The best order of 7 unequal line charges in a linear harmonic trap

7 classical particles move on the x axis: 3 of kind A (charge q = 1, trap energy 0.5x²), 3 of kind B (charge q = 4, trap energy 0.5x²) and 1 of kind C (charge q = 4, trap energy 1.5x²). A pair at distance r adds −qq′ ln r. Find the order in the ground state, and enclose its energy E₀.

Bounds, including the cost of other orders, are rounded outwards (lower ones down, upper ones up), and the closest rival's energy down and its slack up. Percentages come from the printed bounds.

Clusters first. Write each trap energy as kx²/2. The k total 9, so Lagrange's identity bounds the trap energy below by Σ_pairs kk′r²/18, and each pair can be minimized alone.
pair | number | energy | best r | minimum
AA | 3 | (1/18)r² − ln r | 3 | −0.5986
AB | 9 | (1/18)r² − 4 ln r | 6 | −5.1670
AC | 3 | (1/6)r² − 4 ln r | 3.464 | −2.9698
BB | 3 | (1/18)r² − 16 ln r | 12 | −31.7585
BC | 3 | (1/6)r² − 16 ln r | 6.928 | −22.9696
So E₀ ≥ −221.40. The sum of a triple's three such pair energies has the minimum (certified as below) AAA −1.449 (×1), AAB −10.586 (×9), AAC −5.845 (×3), BAB −42.093 (×9), BAC −30.651 (×9), BBB −89.730 (×1), BCB −77.471 (×3). Each pair lies in 5 triples, and dividing the total by 5 gives E₀ ≥ −218.22. The 35 clusters of 4, divided by 10, give −213.46. The 21 clusters of 5, divided by 10, give −208.10.

In a fixed order each pair energy is convex in x′ − x, so it lies above its tangent at trial positions, a constant force qq′/r. The particles then decouple. With G the net force on one from the others, minimizing kx²/2 − Gx gives E ≥ E_trial − Σ (kx − G)²/(2k) for that whole order. Take BBAAACB at −8.1, −3.9, −1.3, −0.5, 0.3, 2.1, 7.2. For each later particle, a row gives the distance, the pair energy and the force on that particle.
B₁ | 4.2, −22.961, 3.81 | 6.8, −7.668, 0.588 | 7.6, −8.113, 0.526 | 8.4, −8.513, 0.476 | 10.2, −37.158, 1.569 | 15.3, −43.646, 1.046
B₂ | 2.6, −3.822, 1.538 | 3.4, −4.895, 1.176 | 4.2, −5.74, 0.952 | 6, −28.668, 2.667 | 11.1, −38.511, 1.441
A₃ | 0.8, 0.223, 1.25 | 1.6, −0.47, 0.625 | 3.4, −4.895, 1.176 | 8.5, −8.56, 0.471
A₄ | 0.8, 0.223, 1.25 | 2.6, −3.822, 1.538 | 7.7, −8.165, 0.519
A₅ | 1.8, −2.351, 2.222 | 6.9, −7.726, 0.58
C₆ | 5.1, −26.068, 3.137
particle | G | kx | slack
B₁ | −8.015 | −8.1 | 0.0036
B₂ | −3.964 | −3.9 | 0.0020
A₃ | −1.396 | −1.3 | 0.0046
A₄ | −0.355 | −0.5 | 0.011
A₅ | 0.501 | 0.3 | 0.020
C₆ | 6.035 | 6.3 | 0.012
B₇ | 7.194 | 7.2 | 1.8×10⁻⁵
The rows' pair energies sum to −128.059 − 81.636 − 13.702 − 11.764 − 10.077 − 26.068, and the trap adds 73.960. The minimum for BBAAACB is therefore in [−197.400, −197.346].

trial for BBAAACB | lower | upper | gap/(Σ_pairs qq′)
equal spacing 2.5 from −8.1, matched to the equilibrium | −242 | −169 | 50%
equilibrium rounded to 0.1 | −197.400 | −197.346 | 0.037%
equilibrium rounded to 0.01 | −197.35988 | −197.35962 | 0.00018%
equilibrium rounded to 0.001 | −197.3596921 | −197.3596880 | 2.8×10⁻⁶%
Here Σ_pairs qq′ = 147. Measured from the final upper bound, the cluster bounds leave 16%, 14%, 11% and 7.3%.

The closest rival, BACAABB, taken at −7.1, −2.9, −1.2, 0.4, 1.3, 3.9, 8.1, has the unbalanced forces −0.081, 0.006, −0.293, 0.163, −0.001, 0.152, −0.046, so it can't go below its energy less its slack, −196.540 − 0.044 = −196.584. Certifying all 70 orders (up to reflection) at their equilibria, in interval arithmetic, took 0.1 s. The table has the lowest 14 and the highest two.
rank | order | spacings | E, at least
1 | BBAAACB | 4.16, 2.60, 0.85, 0.81, 1.72, 5.12 | −197.3596894
2 | BACAABB | 4.23, 1.68, 1.66, 0.88, 2.63, 4.16 | −196.553
3 | BAACABB | 4.18, 0.91, 1.58, 1.71, 2.69, 4.15 | −196.06
4 | BAAACBB | 4.16, 0.88, 0.81, 1.58, 3.63, 4.15 | −195.83
5 | BABAACB | 4.02, 1.29, 2.01, 0.84, 1.74, 5.13 | −191.05
6 | BABACAB | 4.03, 1.28, 2.06, 1.71, 1.67, 4.25 | −190.15
7 | BAACBAB | 4.20, 0.91, 1.57, 3.00, 1.28, 4.03 | −189.51
8 | BAABACB | 4.12, 0.84, 1.32, 1.76, 1.77, 5.12 | −187.64
9 | BAABCAB | 4.13, 0.84, 1.33, 2.71, 1.65, 4.25 | −186.62
10 | BAAABCB | 4.16, 0.85, 0.77, 1.44, 2.58, 5.10 | −186.23
11 | ABCAABB | 1.00, 3.66, 1.68, 0.88, 2.66, 4.14 | −182.39
12 | ABACABB | 1.01, 2.76, 1.67, 1.72, 2.72, 4.14 | −182.04
13 | ABAACBB | 1.01, 2.71, 0.87, 1.62, 3.66, 4.13 | −181.91
14 | ABBAACB | 0.92, 3.13, 2.03, 0.84, 1.74, 5.14 | −176.13
69 | AABBBCA | 0.70, 0.91, 2.75, 2.86, 2.22, 1.48 | −131.98
70 | AAABBBC | 0.77, 0.65, 1.01, 2.70, 2.83, 2.11 | −129.75
The first equilibrium's energy is at most −197.3596893. So −197.3596894 ≤ E₀ ≤ −197.3596893, and the ground state is BBAAACB. Any inequivalent order costs at least 0.80 more, about 0.54% of Σ_pairs qq′.